Weighted clusters for the spin-1/2 Heisenberg model on the line graph of the martini lattice, J = (1, 1, 1)

Spins 1/2 sit on the infinite line graph of the martini lattice (a site on each of its bonds, with two sites joined if those bonds meet). Its 2D cell has six sites (A1 to A3, B1 to B3), and A2(1,−1) is A2 shifted by (1,−1) cells. Each cell's twelve bonds form three symmetry classes:
class 1, J₁ = 1: A1–B1, A1–B2, A2–B1, A2–B3, A3–B2, A3–B3 (making hexagons)
class 2, J₂ = 1: B1–B2, B1–B3, B2–B3 (making triangles)
class 3, J₃ = 1: A1–A2(1,−1), A1–A3(0,−1), A2–A3(−1,0) (making triangles)
H = Σ J Sᵢ·Sⱼ counts each bond once, with ħ = 1. Bound the ground-state energy per site, e.

Bounds are rounded outwards (lower ones down, upper ones up), and a tiny safety margin can shift even round values. Gaps and percentages come from the printed numbers.

Let c₁, c₂, c₃ be the means of ⟨S·S⟩ over each class. Then e = c₁ + 0.5 c₂ + 0.5 c₃. Adding angular momenta shows 3c₃ ≥ −3/4 on a triangle (A1, A3(0,−1), A2(1,−1)) and 2c₁ + c₂ ≥ −3/4 on a triangle (A1, B1, B2). Multiplying by 1/6 and 0.5 and summing gives e ≥ −0.5000.

Any state bounds e from above. These repeat a unit along the given cell vectors, perhaps with commuting or disjoint gates on top, so that interval arithmetic can evaluate them on the infinite lattice.
optimized unit | repeated by | e ≤
six unentangled spins | (1,0) (0,1) | −0.25 + 10⁻⁶
six spins with 12 commuting gates exp(−iθSᶻSᶻ), one a bond, in local axes | (1,0) (0,1) | −0.3765
two 12-site clusters | (2,−2) (1,1) | −0.4089
two 12-site clusters joined by three 4-site and one 3-site gate | (2,0) (0,2) | −0.4340

For Anderson's cluster bound, spread one cell's total couplings, 6 for c₁, 3 for c₂ and 3 for c₃, over the matching terms in a cluster, to make an operator W. Averaged over its symmetry copies, ⟨W⟩ = 6e in the ground state, so e ≥ λ/6 for its lowest eigenvalue λ. The weights can be tuned, and other terms added with weights that cancel over equivalent places, since neither changes that average. These are five of 46 clusters tried with tuned weights, each the best trade-off of bound and simplicity in its size range, except IV, picked as a weaker contrast:
I, A1 with its four neighbours: A1, A3(0,−1), A2(1,−1), B1, B2
II, A1 with its four neighbours and three further sites: A1, B1, B2, B3, A3(0,−1), A2(1,−1), A2, A3
III, a class-1 bond with its five neighbours and four further sites: A1, B1, B2, B3, A3(0,−1), A2(1,−1), A2, A3, A3(−1,0), A1(−1,1), B3(1,−1)
IV, a class-3 triangle with its six neighbours and three further sites: A1, A3(0,−1), A2(1,−1), B1, B2, B2(0,−1), B3(0,−1), B1(1,−1), B3(1,−1), B3, B1(0,−1), B2(1,−1)
V, a class-1 bond with its five neighbours and six further sites: A1, B1, B2, B3, A3(0,−1), A2(1,−1), A2, A3, A3(−1,0), A1(−1,1), B3(1,−1), B1(1,−1), B3(0,−1)

The table has certified lower bounds on e, with the number of free weights in brackets. The gap is from a row's best bound to the best trial state's energy, relative to that energy's magnitude, 0.4340.
cluster | sites | bonds by class | equal weights | tuned weights | added pair terms | added four-site terms | gap | seconds
I | 5 | 2+1+3 | −0.5001 | −0.5001 (1) | none free | none free | 15% | <0.1
II | 8 | 6+3+3 | −0.5001 | −0.4723 (4) | −0.4672 (6) | −0.4653 (21) | 7.2% | 0.3
III | 11 | 7+3+6 | −0.5427 | −0.4645 (13) | −0.4639 (35) | not run | 6.9% | 1
IV | 12 | 6+9+3 | −0.6600 | −0.4779 (1) | none free | none free | 10% | 0.5
V | 13 | 9+4+6 | −0.5386 | −0.4638 (16) | −0.4626 (51) | not run | 6.6% | 14
On V, tuned weights close 72% of the gap from −0.5386 and added pair terms 1.1%. The 11 sites of III beat the 12 of IV by 0.014.

Number the sites of III from 1 to 11. Each row's terms share its weight evenly.
for | terms | equal weight | mean in a ground state of that W | tuned weight
c₁ | 1–2 | 6/7 | −0.138 | 1.234
c₁ | 1–3 | 6/7 | −0.138 | 1.126
c₁ | 2–7 | 6/7 | −0.223 | 1.233
c₁ | 3–8 | 6/7 | −0.223 | 0.641
c₁ | 4–7 | 6/7 | −0.330 | 1.125
c₁ | 4–8 | 6/7 | −0.330 | 0.641
c₁ | 6–11 | 6/7 | −0.732 | 0
c₂ | 2–3 | 1 | −0.411 | 1.114
c₂ | 2–4 | 1 | −0.168 | 1.112
c₂ | 3–4 | 1 | −0.168 | 0.774
c₃ | 1–5 | 0.5 | −0.561 | 0.576
c₃ | 1–6 | 0.5 | −0.018 | 0.575
c₃ | 5–6 | 0.5 | −0.065 | 0.348
c₃ | 7–9 | 0.5 | 0.000 | 0.576
c₃ | 7–10 | 0.5 | 0.000 | 0.576
c₃ | 9–10 | 0.5 | −0.750 | 0.349
Equal weights let c₁ be −0.732 on 6–11 but −0.138 on the equivalent 1–3. Tuning gives these two terms the weights 0 and 1.1, and both means become −0.225 in a mixture of the tuned W's lowest states. For total Sᶻ = 1/2, 3/2, 5/2, 7/2, 9/2, W's lowest levels are −2.7876, −2.7876, −2.6163, −1.7788, −0.0727, and no other sector goes below the least of them. With these rounded weights, interval Cholesky factorization proves W ≥ −2.7876, so e ≥ −0.4646. The table's −0.4645 comes from a separate certificate, with the weights tuned to seven decimals.

That optimum still tells apart operators that the lattice makes equivalent. Added terms equalize the set below, the best of up to four tried, using two of the 22 further free weights.
added terms | mean beforehand | weight
S·S on 1–7 | −0.067 | 0.1374
S·S on 1–8 | −0.114 | −0.0688
S·S on 7–8 | −0.114 | −0.0686
The 16 earlier weights are now 1.237, 1.0813, 1.2361, 0.683, 1.08, 0.6826, 0, 1.0848, 1.0836, 0.8316, 0.5729, 0.5729, 0.3544, 0.5728, 0.5727, 0.3543. With this rounding, W ≥ −2.7837, so e ≥ −0.4640, a gain of 0.0006. The table's −0.4639 comes from a separate certificate, with all 35 free weights tuned to seven decimals.

The best lower bound is the table's entry for V with added pair terms, whose certificate isn't printed. So −0.4626 ≤ e ≤ −0.4340, which is 0.1840 to 0.2126 below the unentangled state's −0.25. Diagonalizing 18 sites with periods (1,1) (1,−2) gives an uncertified −0.4531.
uncertified mean | optimum of cluster V | best trial state | difference × coefficient in e
c₁ | −0.2241 | −0.1974 | 0.0267
c₂ | −0.2470 | −0.2459 | 0.0006
c₃ | −0.2299 | −0.2273 | 0.0013
The last column adds up to 0.0286, which is cluster V's gap.

Retuning cluster V, without added terms, at other values of J₃ gives these bounds, beside its uncertified means:
J₃ | e ≥ | c₁ | c₂ | c₃
0.25 | −0.3867 | −0.24 | −0.25 | −0.15
0.5 | −0.4090 | −0.24 | −0.25 | −0.20
0.75 | −0.4355 | −0.23 | −0.25 | −0.22
1.25 | −0.4930 | −0.22 | −0.25 | −0.24
1.5 | −0.5228 | −0.22 | −0.25 | −0.24
2 | −0.5832 | −0.22 | −0.25 | −0.24
Used as a trial state at another J₃, the original ground state has energy e + (0.5 c₃)(J₃ − 1), which can't be below that row's bound. Since e ≤ −0.4340, J₃ = 2 gives c₃ ≥ (−0.5832 + 0.4340)/0.5 ≥ −0.299 and J₃ = 0.25 gives c₃ ≤ (−0.3867 + 0.4340)/(−0.375) ≤ −0.126.